Entropy of close-packed polydisperse rods on the square lattice

Each edge of the infinite square lattice is empty (0) or carries a bond (1). A vertex has Boltzmann weight 1 with one bond or two bonds in line; and is otherwise forbidden. Bound κ = lim Z^(1/N), where Z sums these weights on a rectangle of N vertices, with the outgoing edges free. The entropy per vertex is ln κ.

Bounds are rounded outwards (lower ones down, upper ones up), and the gaps between them come from the printed numbers.

Let λₙ and μₙ be the growth factors of Z per row on an open strip and on a cylinder, with rows of n vertices. Building Z column by column instead uses a matrix S that is symmetric, because the weights are mirror symmetric. Rayleigh's principle for S, with half of a strip as trial vector, gives κ^(n−m) ≥ λₙ/λₘ for even m < n, and tr Sⁿ gives κⁿ ≤ μₙ for even n (Calkin–Wilf).

Each growth factor is the top eigenvalue of a transfer matrix T, in which a row stands for the n edges that lead to the next. Rows equivalent under spatial symmetry form one class, as do those joined by a slash, which continue alike. Entry (i, j) sums the weights of all rows of class j that can follow one of class i. Rows that are forbidden, or that nothing can follow, are left out.

With no vertices a row is one free edge, so λ₀ = 2.
Strip of 1, on 0, 1: T = [3 1; 1 1], so λ₁ = 2 + √2 ≈ 3.4142.
Strip of 2, on 00, 01, 11: T = [5 2 1; 1 2 1; 1 2 1], so λ₂ = 6.
Cylinder of 2, joined both ways round, on 00, 01, 11: T = [3 0 1; 0 1 1; 1 2 1] has the characteristic factor x² − 3x − 2, so μ₂ = (3 + √17)/2 ≈ 3.5616.
Strip of 3, on 000, 001, 010/011/111, 101: T = [8 4 4 0; 2 2 4 0; 1 2 4 1; 0 0 4 0] maps (58, 21, 16, 6) to (612, 222, 170, 64), so 612/58 ≤ λ₃ ≤ 64/6. Numerically, λ₃ ≈ 10.570.
Cylinder of 3, on 000, 001, 011, 111: T = [4 3 0 1; 1 1 1 1; 0 1 2 1; 1 3 3 1] has the characteristic factor x³ − 8x² + 10x + 16, so μ₃ ≈ 5.8004.
Strip of 4, on 0000, 0001, 0010/0011, 0101/1011, 0110/0111/1111, 1001: T = [13 6 8 0 4 1; 3 4 4 0 4 1; 2 2 6 2 4 0; 0 0 2 2 4 0; 1 2 4 4 4 1; 1 2 0 0 4 1] maps (34, 12, 10, 3, 8, 5) to (631, 227, 190, 58, 147, 95), so 147/8 ≤ λ₄ ≤ 58/3. Numerically, λ₄ ≈ 18.688.
Cylinder of 4, on 0000, 0001, 0011, 0101, 0111, 1111: T = [7 4 4 0 0 1; 1 3 2 0 1 1; 1 2 2 0 2 1; 0 0 0 1 2 1; 0 1 2 1 3 1; 1 4 4 2 4 1] maps (9, 3, 3, 1, 2, 5) to (92, 31, 30, 10, 21, 48), so 48/5 ≤ μ₄ ≤ 21/2. Numerically, μ₄ ≈ 10.149.
Strip of 5, on 00000, 00001, 00010/00011, 00100, 00101, 00110/00111, 01001/10011, 01010/01011/11011, 01101/10111, 01110/01111/11111, 10001, 10101: T = [21 10 12 4 0 8 4 0 0 4 1 0; 5 6 8 0 0 4 4 0 0 4 1 0; 3 4 6 2 2 6 2 0 2 4 1 0; 4 0 8 4 0 8 0 4 0 4 0 0; 0 0 4 0 0 4 0 4 0 4 0 0; 2 2 6 2 2 6 2 4 2 4 0 0; 1 2 2 0 0 2 2 0 2 4 1 0; 0 0 0 1 2 4 0 0 4 4 0 1; 0 0 2 0 0 2 2 4 2 4 0 0; 1 2 4 1 2 4 4 4 4 4 1 1; 1 2 4 0 0 0 4 0 0 4 1 0; 0 0 0 0 0 0 0 4 0 4 0 0] maps (149, 54, 45, 49, 15, 38, 19, 12, 12, 30, 20, 5) to (4925, 1797, 1491, 1624, 500, 1262, 625, 404, 396, 985, 653, 168), so 653/20 ≤ λ₅ ≤ 404/12. Numerically, λ₅ ≈ 33.100.
Cylinder of 6, on 000000, 000001, 000011, 000101, 000111, 001001, 001011, 001111, 010101, 010111, 011011, 011111, 111111: T = [18 18 12 0 6 3 0 6 0 0 0 0 1; 3 8 6 1 5 1 2 4 0 0 0 1 1; 2 6 6 2 4 1 4 4 0 0 0 2 1; 0 1 2 2 3 0 2 2 0 1 0 2 1; 1 5 4 3 4 2 4 4 0 1 0 3 1; 1 2 2 0 4 1 0 2 0 0 1 2 1; 0 1 2 1 2 0 2 2 0 1 1 3 1; 1 4 4 2 4 1 4 4 0 2 1 4 1; 0 0 0 0 0 0 0 0 1 3 0 3 1; 0 0 0 1 1 0 2 2 1 3 1 4 1; 0 0 0 0 0 1 4 2 0 2 2 4 1; 0 1 2 2 3 1 6 4 1 4 2 5 1; 1 6 6 6 6 3 12 6 2 6 3 6 1] maps (267, 91, 79, 29, 67, 40, 28, 65, 10, 21, 21, 46, 105) to (8409, 2874, 2489, 912, 2109, 1263, 883, 2037, 316, 665, 655, 1447, 3299), so 655/21 ≤ μ₆ ≤ 665/21. Numerically, μ₆ ≈ 31.493.

Each eigenvalue lies between a Rayleigh quotient and the largest ratio (Tv)ᵢ/vᵢ of a positive vector (Collatz–Wielandt), and what follows uses those enclosures unrounded, or the exact values. The table skips some odd n, takes the best m, and gives the least gap so far in ln κ over the entropy, Δ ≈ 0.574 per vertex.
n | m | κ ≥ | κ ≤ | gap/Δ | time
1 | 0 | 1.7071 | – | – | <0.01 s
2 | 0 | 1.7320 | 1.8873 | 15% | <0.01 s
3 | 2 | 1.7616 | – | 12% | <0.01 s
4 | 2 | 1.7648 | 1.7849 | 2.0% | <0.01 s
5 | 4 | 1.7712 | – | 1.3% | <0.01 s
6 | 4 | 1.7722 | 1.7771 | 0.48% | <0.01 s
8 | 6 | 1.7745 | 1.7760 | 0.15% | <0.01 s
10 | 8 | 1.77534 | 1.77575 | 0.040% | 0.01 s
12 | 10 | 1.77557 | 1.77571 | 0.014% | 0.03 s
14 | 12 | 1.775653 | 1.775691 | 0.0037% | 0.2 s
16 | 14 | 1.775676 | 1.775688 | 0.0012% | 0.7 s

Altogether 0.5741811 ≤ ln κ ≤ 0.5741880. With activities exp(∓0.01/2) for state 1, μ₁₆ gives κ ≤ 1.769972 and κ ≤ 1.781426. By convexity, with κ ≥ 1.775676, its share ρ of the edges obeys 0.3217 ≤ ρ ≤ 0.3233.